Weighted clusters for a compass-type model on a partly bond-decorated square-octagon lattice, K = (1, 1)

Spins 1/2 with Pauli matrices σ = (X, Y, Z) sit on the infinite square-octagon lattice with an extra site on each bond of one kind. Its 2D cell has eight sites (A1 to A4, B1 to B4), and A3(−1,0) is A3 shifted by (−1,0) cells. Each cell's ten bonds form two symmetry classes:
class 1, K₁ = 1: x-bonds A1–B1, A1–B2, A4–B3, A4–B4; y-bonds A2–B1, A2–B3, A3–B2, A3–B4 (making octagons)
class 2, K₂ = 1: x-bond A2–A3(−1,0); y-bond A1–A4(0,−1) (original bonds, making dimers)
H = Σ K σᵞᵢσᵞⱼ counts each bond once. Here γ is the bond's own axis. Bound the ground-state energy per site, e.

Bounds are rounded outwards (lower ones down, upper ones up). Gaps and percentages come from the printed numbers.

Let k₁, k₂ be the means of ⟨σᵞσᵞ⟩ over each class. Then e = k₁ + 0.25 k₂. A symmetry that permutes the bonds' axes permutes X, Y and Z with them, by a rotation that includes time reversal if the permutation is odd. A site's half of its bonds splits by axis into anticommuting sums, with norms (1, 0.5) at A1 and (0.5, 0.5) at B1. Their squares add, so e ≥ −(1/2)√(1² + 0.5²) − (1/2)√(0.5² + 0.5²) ≥ −0.9126.

Any state bounds e from above. These repeat a unit along the given cell vectors, perhaps with commuting or disjoint gates on top, so that interval arithmetic can evaluate them on the infinite lattice.
optimized unit | repeated by | e ≤
eight unentangled spins | (1,0) (0,1) | −0.7071
eight spins with 10 commuting gates exp(−iθSᶻSᶻ), one a bond, in local axes | (1,0) (0,1) | −0.75 + 10⁻⁶
one 16-site cluster | (1,0) (0,2) | −0.7681
one 8-site cluster joined by two 4-site gates | (1,0) (0,1) | −0.7803

For Anderson's cluster bound, spread one cell's total couplings, 8 for k₁ and 2 for k₂, over the matching terms in a cluster, to make an operator W. Averaged over its symmetry copies, ⟨W⟩ = 8e in the ground state, so e ≥ λ/8 for its lowest eigenvalue λ. The weights can be tuned, and other terms added with weights that cancel over equivalent places, since neither changes that average. These are six of 48 clusters tried with tuned weights, each the best trade-off of bound and simplicity in its size range, except II, picked as a weaker contrast:
I, B1 with its two neighbours and two further sites: B1, A1, A2, A3(−1,0), A4(0,−1)
II, a class-2 bond with its four neighbours: A2, A3(−1,0), B1, B3, B2(−1,0), B4(−1,0)
III, a class-1 bond with its three neighbours and two further sites: A1, B1, B2, A2, A4(0,−1), A3, B3(0,−1)
IV, a class-2 bond with its four neighbours and three further sites: A2, A3(−1,0), B1, B2(−1,0), B3, B4(−1,0), A1(−1,0), A1, A4(−1,0)
V, a class-2 bond with its four neighbours and four further sites: A2, A3(−1,0), B1, B3, B2(−1,0), B4(−1,0), A1, A4, A1(−1,0), A4(−1,0)
VI, a class-2 bond with its four neighbours and eight further sites: A2, A3(−1,0), B1, B3, B2(−1,0), B4(−1,0), A1, A4, A1(−1,0), A4(−1,0), A1(0,1), A4(0,−1), A1(−1,1), A4(−1,−1)

The table has certified lower bounds on e, with the number of free weights in brackets. The gap is from a row's best bound to the best trial state's energy, relative to that energy's magnitude, 0.7803.
cluster | sites | bonds by class | equal weights | tuned weights | added pair terms | added four-site terms | gap | seconds
I | 5 | 2+2 | −0.8431 | none free | none free | none free | 8.0% | <0.1
II | 6 | 4+1 | −1.0308 | none free | none free | none free | 32% | 0.1
III | 7 | 5+1 | −0.8405 | −0.8225 (4) | −0.8225 (28) | not run | 5.4% | 0.2
IV | 9 | 7+1 | −0.8293 | −0.8101 (6) | −0.8088 (67) | not run | 3.7% | 3
V | 10 | 8+1 | −0.8441 | −0.8087 (1) | −0.8087 (4) | not run | 3.6% | 0.4
VI | 14 | 8+5 | −0.8639 | −0.8045 (2) | −0.8045 (17) | not run | 3.1% | 19
On VI, tuned weights close 71% of the gap from −0.8639 and added pair terms none. The 5 sites of I beat the 6 of II by 0.1877.

Number the sites of V from 1 to 10. Each row's terms share its weight evenly.
for | terms | equal weight | mean in a ground state of that W | tuned weight
k₁ | 1–3, 1–4, 2–5, 2–6 | 4 | −0.413 | 5.1
k₁ | 3–7, 4–8, 5–9, 6–10 | 4 | −0.896 | 2.9
k₂ | 1–2 | 2 | −0.758 | 2
Equal weights let k₁ be −0.896 on 3–7 but −0.413 on the equivalent 1–3. Tuning gives these two terms the weights 0.73 and 1.3, and both means become −0.677 in a mixture of the tuned W's lowest states. With these rounded weights, interval Cholesky factorization proves W ≥ −6.4697, so e ≥ −0.8088. The table's −0.8087 comes from a separate certificate, with the weights tuned to seven decimals.

The best lower bound is the table's entry for VI with tuned weights, whose certificate isn't printed. So −0.8045 ≤ e ≤ −0.7803, which is 0.0732 to 0.0974 below the unentangled state's −0.7071. Diagonalizing 16 sites with periods (1,1) (1,−1) gives an uncertified −0.7977.
uncertified mean | optimum of cluster VI | best trial state | difference × coefficient in e
k₁ | −0.6755 | −0.6728 | 0.0027
k₂ | −0.5159 | −0.4300 | 0.0215
The last column adds up to 0.0242, which is cluster VI's gap.

Retuning cluster V, without added terms, at other values of K₂ gives these bounds, beside its uncertified means:
K₂ | e ≥ | k₁ | k₂
0.25 | −0.7257 | −0.70 | −0.34
0.5 | −0.7494 | −0.70 | −0.41
0.75 | −0.7773 | −0.69 | −0.48
1.25 | −0.8431 | −0.66 | −0.57
1.5 | −0.8800 | −0.65 | −0.61
2 | −0.9601 | −0.62 | −0.67
Used as a trial state at another K₂, the original ground state has energy e + (0.25 k₂)(K₂ − 1), which can't be below that row's bound. Since e ≤ −0.7803, K₂ = 2 gives k₂ ≥ (−0.9601 + 0.7803)/0.25 ≥ −0.720 and K₂ = 0.25 gives k₂ ≤ (−0.7257 + 0.7803)/(−0.1875) ≤ −0.291.